Density-matrix bounds for triplet germylene (GeH₂) as H1–Ge–H2 bends, (6e, 6o)

The model geometry, chosen for the triplet, is C2v, with these bond lengths in Å: each Ge–H 1.54. Angle: H1–Ge–H2 120°. From there the angle H1–Ge–H2 is set to θ = 90°, 105°, 120°, 135°, 150°, 165° and 180°. At each point H is the Coulomb Hamiltonian of 6 electrons in the 6 natural orbitals of a ³B₁ CASSCF/cc-pVDZ solution, with 14 inner orbitals (7 a₁, 1 a₂, 3 b₁, 3 b₂) kept full. This finite model is defined by its integrals in double precision, and its lower bounds say nothing about the continuum.

Orbitals at 120° (C2v labels; main atomic weights):
1 (a₁): σ(Ge–H); Ge 4s 53%, H 1s 42%
2 (b₂): σ(Ge–H); H 1s 57%, Ge 4p 42%
3 (a₁): on Ge; Ge 4p 63%, Ge 4s 26%
4 (b₁): Ge 4pπ
5 (a₁): σ*(Ge–H); H 1s 45%, Ge 4p 31%
6 (b₂): σ*(Ge–H); Ge 4p 55%, H 1s 42%

E(θ) is H's lowest triplet eigenvalue, in millihartree (mEh) from −2076.426 hartree. The correlation energy will mean its depth below Φ, the high-spin determinant of these orbitals with most weight in that state. How do the lower bounds hold up along this path, and what do they prove about its shape?

Energy bounds are rounded outwards (lower ones down, upper ones up). The gaps and percentages that follow come from the printed numbers, and are rounded up where marked ≤.

⟨H⟩ is linear in the one- and two-electron density matrices (the moments), so its minimum under conditions that every state obeys is a lower bound, here certified in interval arithmetic. The minimizing moments are called the optimum. With annihilators a, occupations n = a†a and their total N, ⟨B†B⟩ ≥ 0 for any linear combination B of monomials aa (D), a†a† (Q) or a†a (G). For aaa (T1) or a†aa (T2), the three-electron terms cancel in ⟨B†B + BB†⟩ ≥ 0. With S_z = S = 1, the sum rules are ⟨X(N↑ − 4)⟩ = ⟨X(N↓ − 2)⟩ = ⟨XS₊⟩ = 0 for X = 1 or a†a.

Full CI gives the trial state Ψ (³B₁), which is numerically exact, so the gaps below are the lower bounds' own slack.
θ | natural occupations | weight of Φ | correlation energy | E ≤
90° | 1.98 1.96 1.01 1.00 0.03 0.02 | 0.97 | 34.9 | −17.603
105° | 1.98 1.97 1.00 1.00 0.03 0.02 | 0.97 | 33.2 | −29.696
120° | 1.98 1.97 1.00 1.00 0.03 0.02 | 0.97 | 33.0 | −33.232
135° | 1.98 1.96 1.00 1.00 0.04 0.02 | 0.97 | 34.1 | −29.556
150° | 1.98 1.96 1.00 1.00 0.05 0.02 | 0.96 | 36.6 | −19.872
165° | 1.97 1.95 1.00 1.00 0.06 0.02 | 0.95 | 41.7 | −6.431
180° | 1.96 1.95 1.00 1.00 0.08 0.02 | 0.94 | 48.9 | 2.250

Lower bounds, with each gap as a share of the correlation energy:
θ | DQ | DQG | DQG+T1 | DQG+T1+T2
90° | −36.56 (54%) | −19.339 (5.0%) | −17.749 (0.42%) | −17.607 (0.011%)
105° | −47.49 (54%) | −31.667 (5.9%) | −29.820 (0.37%) | −29.700 (0.012%)
120° | −50.94 (54%) | −35.29 (6.2%) | −33.374 (0.43%) | −33.236 (0.012%)
135° | −46.99 (51%) | −31.61 (6.0%) | −29.734 (0.52%) | −29.560 (0.012%)
150° | −37.04 (47%) | −21.744 (5.1%) | −20.072 (0.55%) | −19.877 (0.014%)
165° | −23.51 (41%) | −7.891 (3.5%) | −6.603 (0.41%) | −6.436 (0.012%)
180° | −16.04 (37%) | 1.098 (2.4%) | 2.099 (0.31%) | 2.249 (≤ 0.0021%)
mean seconds | 0.04 | 0.08 | 0.2 | 0.8

Next is the DQG optimum, uncertified. An eigenvalue is the least value of a condition's mean square over B with coefficients of norm 1 (– if above −10⁻⁵).
θ | DQG gap | largest difference from Ψ's occupations | T1 eigenvalue | T2 eigenvalue | gap closed by T1
90° | 1.736 | 0.0030 | −0.0038 | −0.0063 | 92%
105° | 1.971 | 0.0028 | −0.0045 | −0.0076 | 94%
120° | 2.058 | 0.0024 | −0.0043 | −0.0070 | 93%
135° | 2.054 | 0.0020 | −0.0039 | −0.0061 | 91%
150° | 1.872 | 0.0020 | −0.0036 | −0.0059 | 89%
165° | 1.460 | 0.0020 | −0.0032 | −0.0055 | 88%
180° | 1.152 | 0.0020 | −0.0031 | −0.0054 | 87%

At 120°, where the DQG gap is largest in mEh, Ψ has the leading weights |221100⟩ 0.970, |111111⟩ 0.0059, |201120⟩ 0.0051 (digits are occupations of that point's natural orbitals, in order). The DQG optimum violates T1, for example on orbitals 2 [σ(Ge–H)], 3 [on Ge] and 5, 6 [σ*(Ge–H)]. Take B₁ = a₆↓a₅↓a₂↑ and B₂ = a₆↓a₃↓a₂↑ (braces are anticommutators).
rounded mean of | Ψ | DQG
{B₁†, B₁} = n₂↑n₅↓n₆↓ + (1−n₂↑)(1−n₅↓)(1−n₆↓) = 1 − n₂↑ − n₅↓ − n₆↓ + n₂↑n₅↓ + n₂↑n₆↓ + n₅↓n₆↓ | 0.0051 | 0.0054
{B₂†, B₂} = n₂↑n₃↓n₆↓ + (1−n₂↑)(1−n₃↓)(1−n₆↓) | 0.0070 | 0.0037
{B₁†, B₂} = [n₂↑n₆↓ − (1−n₂↑)(1−n₆↓)]a†₅↓a₃↓ = −(1 − n₂↑ − n₆↓)a†₅↓a₃↓ | 0.0056 | 0.0061
In the last column the cross term's size exceeds the Cauchy–Schwarz limit √(0.0054×0.0037) = 0.0045. For B = B₁ − B₂, ⟨B†B + BB†⟩ = 0.0054 + 0.0037 − 2×0.0061 = −0.0031, against 0.0009 in Ψ. Alone, this 2×2 block gives E ≥ −35.210, closing 3.9% of the gap.

That optimum also violates T2, for example on orbitals 2 [σ(Ge–H)] and 5, 6 [σ*(Ge–H)]. Take B₁ = a†₂↓a₆↑a₅↑ and B₂ = a†₅↓a₆↑a₂↑.
rounded mean of | Ψ | DQG
{B₁†, B₁} = (1−n₂↓)n₅↑n₆↑ + n₂↓(1−n₅↑)(1−n₆↑) = n₂↓ − n₂↓n₅↑ − n₂↓n₆↑ + n₅↑n₆↑ | 0.9703 | 0.9754
{B₂†, B₂} = n₂↑(1−n₅↓)n₆↑ + (1−n₂↑)n₅↓(1−n₆↑) | 0.0075 | 0.0042
{B₁†, B₂} = −[n₆↑ + (1−n₆↑)]a†₅↑a†₅↓a₂↓a₂↑ = −a†₅↑a†₅↓a₂↓a₂↑ | 0.0707 | 0.0679
In the last column the cross term's size exceeds the Cauchy–Schwarz limit √(0.9754×0.0042) = 0.0640. For B = B₁ − 12B₂, ⟨B†B + BB†⟩ = 0.9754 + 144×0.0042 − 24×0.0679 = −0.0494, against 0.3535 in Ψ. Alone, this 2×2 block gains next to nothing.

At 180°, Ψ has the leading weights |221100⟩ 0.937, |121110⟩ 0.024, |201120⟩ 0.019. The DQG optimum violates T1, for example on orbitals 1, 2 [σ(Ge–H)] and 5 [σ*(Ge–H)]. Take B₁ = a₂↓a₂↑a₁↓ and B₂ = a₅↓a₅↑a₁↓.
rounded mean of | Ψ | DQG
{B₁†, B₁} = n₁↓n₂↑n₂↓ + (1−n₁↓)(1−n₂↑)(1−n₂↓) = 1 − n₁↓ − n₂↑ − n₂↓ + n₁↓n₂↑ + n₁↓n₂↓ + n₂↑n₂↓ | 0.9437 | 0.9487
{B₂†, B₂} = n₁↓n₅↑n₅↓ + (1−n₁↓)(1−n₅↑)(1−n₅↓) | 0.0197 | 0.0173
{B₁†, B₂} = [n₁↓ + (1−n₁↓)]a†₂↑a†₂↓a₅↓a₅↑ = a†₂↑a†₂↓a₅↓a₅↑ | −0.1341 | −0.1360
In the last column the cross term's size exceeds the Cauchy–Schwarz limit √(0.9487×0.0173) = 0.1281. For B = B₁ + 6B₂, ⟨B†B + BB†⟩ = 0.9487 + 36×0.0173 − 12×0.1360 = −0.0605, against 0.0437 in Ψ. Alone, this 2×2 block, the better of two tried, gives E ≥ 1.229, closing 11% of the gap.

One point's lower bound and another's upper bound enclose E(180°) − E(120°), which the trial energies put at 35.482.
conditions | at least | at most | width over that
DQG | 1.098 − (−33.232) = 34.33 | 2.250 − (−35.29) = 37.54 | 9.0%
DQG+T1 | 2.099 − (−33.232) = 35.331 | 2.250 − (−33.374) = 35.624 | 0.83%
DQG+T1+T2 | 2.249 − (−33.232) = 35.481 | 2.250 − (−33.236) = 35.486 | 0.014%
DQG proves that 120° is the lowest of these points in this orbital space, whereas DQ cannot rule out 90°, 105°, 135° or 150°.